Rotational levels of ⁷Li¹⁴N⁻ up to J = 60

For the ⁴Σ⁻ state of ⁷Li¹⁴N⁻, with electron spin ignored, let ρ = r/(1.946 Å) > 0 be the scaled bond length and z = 1 − 1/ρ. At rotational quantum number J, in cm⁻¹,

H_J = 0.9524(−d²/dρ² + J(J + 1)/ρ²) + V, V = 83300z² − 77000z³ − 49000z⁴ − 29000z⁵ + 550000z⁶.

The constant B = 0.9524 belongs to the reduced mass 4.6741 u. V was fitted to CCSD(T)/def2-TZVPPD energies from 1.62 to 2.58 Å (rms error 2 cm⁻¹ about its unrounded minimum) and made to keep a single well outside that range; the rounded numbers define H_J.

Bound the lowest eigenvalue E(J) for J ≤ 60, and the rotational constant B₀ = 0.9524⟨1/ρ²⟩ of the J = 0 state. All claims are about this model, not about experiment.

Bounds, including the coefficients of linear ones, the range of B₀'s percentage change and any figure marked "at least", are rounded outwards (lower ones down, upper ones up). Gaps and percentages come from the printed numbers.

By Sturm's theorem V ≥ 56930(z − 0.0004)² − 0.03 for all z < 1. The right side is Kratzer's potential, 56930/ρ² − 113814.5/ρ + 56884.44. Its 1/ρ² term joins the centrifugal one, leaving a Coulomb problem at any J. With g = 56930/0.9524 = 59775.3045 and n = ½ + √(g + (J + ½)²),

E(J) ≥ 56930·0.9996²·(1 − g/n²) − 0.03.

At J = 0, n = 244.990398 and E ≥ 232.1; at J = 60, n = 252.364159 and E ≥ 3494.4. The curve 55800(z + 0.003)² − 2, also under V and with its own g = 58588.8282, gives a lower bound β on the next level when n is raised by 1.

Trial functions ρ^p exp(−bρ) have rational moments. For J = 0 take p = 294.7 and b = 293, so that (589.4 − k)⟨zᵏ⁺¹⟩ = (3.4 − 2k)⟨zᵏ⟩ + k⟨zᵏ⁻¹⟩ and ⟨z⟩ = 0.00577, ⟨z²⟩ = 0.00171325, ⟨z³⟩ = 1.789×10⁻⁵, ⟨z⁴⟩ = 8.69×10⁻⁶, ⟨z⁵⟩ = 5.40×10⁻⁸ and ⟨z⁶⟩ = 7.37×10⁻⁸. The kinetic energy is 0.9524·293²/588.4 = 138.957 and ⟨V⟩ = 142.714 − 1.378 − 0.426 − 0.002 + 0.041. The sum ε, rounded up below, is an upper bound, and with the variance σ² Temple's lower bound is ε − σ²/(β − ε).

J | Kratzer's bound | p | b | ε | σ² | β | Temple's bound
0 | 232.1 | 294.7 | 293 | 279.91 | 178 | 687.5 | 279.47
15 | 458.2 | 294.5 | 292 | 505.62 | 175 | 912.3 | 505.18
30 | 1098.3 | 291.8 | 287 | 1147.55 | 178 | 1548.6 | 1147.09
45 | 2124.5 | 288.6 | 280 | 2185.40 | 176 | 2568.3 | 2184.93
60 | 3494.4 | 282.8 | 269 | 3585.65 | 177 | 3928.3 | 3585.13

At J = 60 the gap between the bounds, relative to the rotational energy 3306, is 2.8% with Kratzer's curve (200 ms) and 0.016% with Temple's (70 ms, given β). Mixing in the powers ρ^(p−2) to ρ^(p+2) gives [3585.52838, 3585.52909], or 2.1×10⁻⁵% (4 ms, given β, p and b), and with ρ^(p−4) to ρ^(p+4) the gap is 6.0×10⁻⁸% (7 ms). Those nine functions give 279.802849 ≤ E(0) ≤ 279.802850, 505.513095 ≤ E(15) ≤ 505.513097, 1147.435531 ≤ E(30) ≤ 1147.435532, 2185.280842 ≤ E(45) ≤ 2185.280843 and 3585.529009 ≤ E(60) ≤ 3585.529011.

H_J is linear in λ = J(J + 1), so E is a minimum of linear functions and concave in λ. It lies above the chord from λ = 0 to 3660, and below the line given by the J = 0 trial function, whose ⟨1/ρ²⟩ is 586²/(589.4·588.4). For all 61 values of J at once,

279.802 + 0.903203λ ≤ E(J) ≤ 279.91 + 0.943044λ.

At J = 30 (λ = 930) this reads 1119.78079 ≤ E ≤ 1156.94092. The chord loses 28 there, against 49 for Kratzer's curve.

B₀ is the slope at λ = 0, so it lies between the slopes of the chords on either side. The operator is just as well defined for the unphysical λ = ±¼. Thirteen functions give E ≥ 279.56707941 at λ = −¼, E ≤ 279.80284927 at 0 and E ≥ 280.03861775 at ¼, so 0.9430739 ≤ B₀ ≤ 0.9430795. Zero-point motion thus changes the rotational constant of ⁷Li¹⁴N⁻ by −0.9793% to −0.9786%. Dunham's first-order estimate, with ω = 2√(0.9524·83300) and a₁ = −77000/83300 − 2, is B + 3B²(1 + a₁)/ω = 0.9431042, too high by at least 2.4×10⁻⁵.

Concavity also makes the rigid rotor E(0) + B₀λ an upper bound. Its certified excess, beside the usual centrifugal estimate (0.9524²/83300)λ², is:

J | excess | estimate
15 | [0.6274, 0.6289] | 0.627215
30 | [9.4260, 9.4313] | 9.41802
45 | [46.684, 46.697] | 46.6589
60 | [145.924, 145.945] | 145.8666

At J = 60 the estimate is too low by at least 0.057.

Gaps and ratios use the printed bounds unless stated. Intermediate decimals and uncertified values are each rounded from full precision.